Ground-state positivity for five Pauli strings on five qubits

Each site has a spin ½ with Pauli matrices X, Y, Z, and a string is a product of these. Without a trial state, bound ⟨O⟩ from below in every ground state, for
  (a) H = 3Z₁Z₅ + 3Z₂X₅ − 3X₂Y₅ − 2X₃Z₄ − X₃X₅
    O = −Z₂X₅
  (b) H = Z₁Z₅ + Z₂X₅ − X₂Y₅ − X₃Z₄ − X₃X₅
    O = −Z₁Z₅
  (c) H = −Z₁Z₅ − Z₂X₅ + 3X₂Y₅ + 2X₃Z₄ + 3X₃X₅
    O = Z₂X₅

Lower bounds are rounded down. Percentages come from the rounded numbers as printed.

(a) No operator A can lower a ground state's energy E₀, so ⟨A†[H, A]⟩ = ⟨A†(H − E₀)A⟩ ≥ 0. Write Re for the Hermitian part. A commutator with H has mean 0 in any eigenstate. Take
  A₁ = 3X₂ − 2iY₂X₅ + X₂X₃X₅
    [H, A₁] = 12Z₁Y₂Y₅ + 6iZ₁X₂X₃Y₅ + 18iY₂X₅ − 12X₂ + 6iY₂X₃ + 6iX₃Z₅
    Re(A₁†[H, A₁]) = −72 − 30Z₁Z₅ − 84Z₂X₅ − 36Z₂X₃ + 6X₂Y₅ − 24X₃X₅ − 24Z₁Z₂X₃Z₅
  A₂ = 3Y₂ + 2iX₂X₅ − 6Z₁Y₂Z₅ + 2iZ₂Y₅
    [H, A₂] = −12Z₁X₂Y₅ − 24Y₂ + 12Z₁Z₂X₅ − 18iX₂X₅ − 24Z₅ − 18iZ₂Y₅ − 12iZ₁Y₂X₃Y₅ + 4Z₂X₃Z₅
    Re(A₂†[H, A₂]) = −144 + 96Z₁Z₅ − 222Z₂X₅ − 144Y₂Z₅ + 222X₂Y₅ + 80X₃X₅ + 96Z₁Y₂ + 24Z₁Z₂X₃Z₅
  A₃ = 4Y₅ − 8iZ₂Z₅ − iZ₁X₅ + 3X₂ − 2iX₃Z₅
    [H, A₃] = −24iZ₁X₅ − 38Y₅ + 6Z₁X₂Z₅ + 24iZ₂Z₅ + 18iY₂X₅ + 4Z₂X₃Y₅ − 12X₂X₃X₅ − 8iX₃Z₅
    Re(A₃†[H, A₃]) = −304 − 40Z₁Z₅ − 446Z₂X₅ + 144Y₂Z₅ + 32Z₂X₃ − 228X₂Y₅ − 48X₃X₅ − 66Z₁Y₂ − 4Z₁Z₂X₃Z₅
  i[H, Z₁Z₂Y₅]/2 = 3Z₂X₅ − 3Z₁Z₅ − 3Z₁Y₂ + Z₁Z₂X₃Z₅, whose mean is 0
Let W = Re(A₁†[H, A₁]) + Re(A₂†[H, A₂]) + Re(A₃†[H, A₃]) + 10(i[H, Z₁Z₂Y₅]/2), and compare it with O term by term:
operator | coefficient in W | in 722·O
Z₂X₅ | −84 − 222 − 446 + 10·3 = −722 | −722
Z₁Z₅ | −30 + 96 − 40 + 10·(−3) = −4 | 0
Z₂X₃ | −36 + 32 = −4 | 0
X₂Y₅ | 6 + 222 − 228 = 0 | 0
X₃X₅ | −24 + 80 − 48 = 8 | 0
Z₁Z₂X₃Z₅ | −24 + 24 − 4 + 10 = 6 | 0
Y₂Z₅ | −144 + 144 = 0 | 0
Z₁Y₂ | 96 − 66 + 10·(−3) = 0 | 0
1 | −72 − 144 − 304 = −520 | 0
So 722·O = W + 520 + 4Z₁Z₅ + 4Z₂X₃ − 8X₃X₅ − 6Z₁Z₂X₃Z₅. As ⟨W⟩ ≥ 0 and no string's mean exceeds 1 in size, ⟨O⟩ ≥ (520 − 4 − 4 − 8 − 6)/722 = 249/361 ≥ 0.6897.

Numerically (uncertified) the least mean is 0.899, of which the bound proves 77%.

(b) Take
  A₁ = 8X₁ − 3iY₁Z₅
    [H, A₁] = 16iY₁Z₅ − 6X₁ − 6Y₁Z₂Y₅ − 6Y₁X₂X₅ + 6Y₁X₃Y₅
    Re(A₁†[H, A₁]) = −96 − 146Z₁Z₅ − 18Z₂X₅ + 18X₂Y₅ + 18X₃X₅
  A₂ = 3Z₂ + 2iX₂Z₅
    [H, A₂] = 4X₅ + 6iY₂Y₅ − 4X₂X₃Y₅
    Re(A₂†[H, A₂]) = 24Z₂X₅ + 26X₂Y₅ + 8X₃X₅
  A₃ = 3Y₂Z₅ + 2iX₂X₃Z₅
    [H, A₃] = −4X₂Y₅ + 6iY₂X₃Y₅ + 4X₃X₅
    Re(A₃†[H, A₃]) = 24Z₂X₅ + 26X₃X₅ + 8X₂Y₅
  i[H, Z₁Z₂Y₅]/2 = Z₂X₅ − Z₁Z₅ − Z₁Y₂ + Z₁Z₂X₃Z₅, whose mean is 0
  i[H, Z₁X₂X₅]/2 = −X₂Y₅ − Z₁Y₂ − Z₁Z₅, whose mean is 0
  i[H, Z₁X₃Y₅]/2 = X₃X₅ − Z₁Z₂X₃Z₅ + Z₁Z₅, whose mean is 0
Let W = 4Re(A₁†[H, A₁]) + 9Re(A₂†[H, A₂]) + 9Re(A₃†[H, A₃]) − 378(i[H, Z₁Z₂Y₅]/2) + 378(i[H, Z₁X₂X₅]/2) − 378(i[H, Z₁X₃Y₅]/2):
operator | in W | in 962·O
Z₁Z₅ | 4·(−146) − 378·(−1) + 378·(−1) − 378 = −962 | −962
Z₂X₅ | 4·(−18) + 9·24 + 9·24 − 378 = −18 | 0
X₂Y₅ | 4·18 + 9·26 + 9·8 + 378·(−1) = 0 | 0
X₃X₅ | 4·18 + 9·8 + 9·26 − 378 = 0 | 0
Z₁Y₂ | −378·(−1) + 378·(−1) = 0 | 0
Z₁Z₂X₃Z₅ | −378 − 378·(−1) = 0 | 0
1 | 4·(−96) = −384 | 0
So 962·O = W + 384 + 18Z₂X₅. Thus ⟨O⟩ ≥ (384 − 18)/962 = 183/481 ≥ 0.3804.

Numerically the least mean is 0.383, of which the bound proves over 99%.

(c) Squares have nonnegative means in any state. Take
  A₁ = 7X₂ + 7iY₂X₅ − Z₁X₂Z₅
    [H, A₁] = 14Z₁Y₂Y₅ − 14X₂ − 14iY₂X₅ − 6iZ₁X₅ + 6iZ₁X₂X₃Y₅
    Re(A₁†[H, A₁]) = −196 + 112Z₁Z₅ + 182Z₂X₅ − 6X₂Y₅ − 6X₃X₅ − 42Z₁Y₂ + 42Z₁Z₂X₃Z₅
  A₂ = 3Z₅ − 2iX₂X₅ + 2iX₃Y₅
    [H, A₂] = −4Z₁X₂Y₅ − 4Z₁X₃X₅ + 6iZ₂Y₅ − 4Y₂ + 4Z₂X₃Z₅ + 18iX₂X₅ − 24Z₅ − 18iX₃Y₅
    Re(A₂†[H, A₂]) = −144 + 16Z₁Z₅ + 34Z₂X₅ − 24Y₂Z₅ + 24Z₂X₃ − 102X₂Y₅ − 102X₃X₅
  A₃ = 2 − 9Z₂X₅ + 4Z₁Z₅ − 6iZ₁Z₂Y₅ + 4Y₂Z₅ − 4Z₂X₃
    A₃†A₃ = 169 − 84Z₂X₅ − 92Z₁Z₅ + 16Y₂Z₅ − 16Z₂X₃ + 72X₂Y₅ + 72X₃X₅ + 32Z₁Y₂ − 32Z₁Z₂X₃Z₅
  i[H, Z₁Z₂Y₅]/2 = −Z₂X₅ + Z₁Z₅ + 3Z₁Y₂ − 3Z₁Z₂X₃Z₅, whose mean is 0
Let W = 9Re(A₁†[H, A₁]) + 8Re(A₂†[H, A₂]) + 12A₃†A₃ − 2(i[H, Z₁Z₂Y₅]/2):
operator | in W | in 904·O
Z₂X₅ | 9·182 + 8·34 + 12·(−84) − 2·(−1) = 904 | 904
Z₁Z₅ | 9·112 + 8·16 + 12·(−92) − 2 = 30 | 0
X₂Y₅ | 9·(−6) + 8·(−102) + 12·72 = −6 | 0
X₃X₅ | 9·(−6) + 8·(−102) + 12·72 = −6 | 0
Z₁Y₂ | 9·(−42) + 12·32 − 2·3 = 0 | 0
Z₁Z₂X₃Z₅ | 9·42 + 12·(−32) − 2·(−3) = 0 | 0
Y₂Z₅ | 8·(−24) + 12·16 = 0 | 0
Z₂X₃ | 8·24 + 12·(−16) = 0 | 0
1 | 9·(−196) + 8·(−144) + 12·169 = −888 | 0
So 904·O = W + 888 − 30Z₁Z₅ + 6X₂Y₅ + 6X₃X₅. Thus ⟨O⟩ ≥ (888 − 30 − 6 − 6)/904 = 423/452 ≥ 0.9358.

Numerically the least mean is 0.982, of which the bound proves 95%.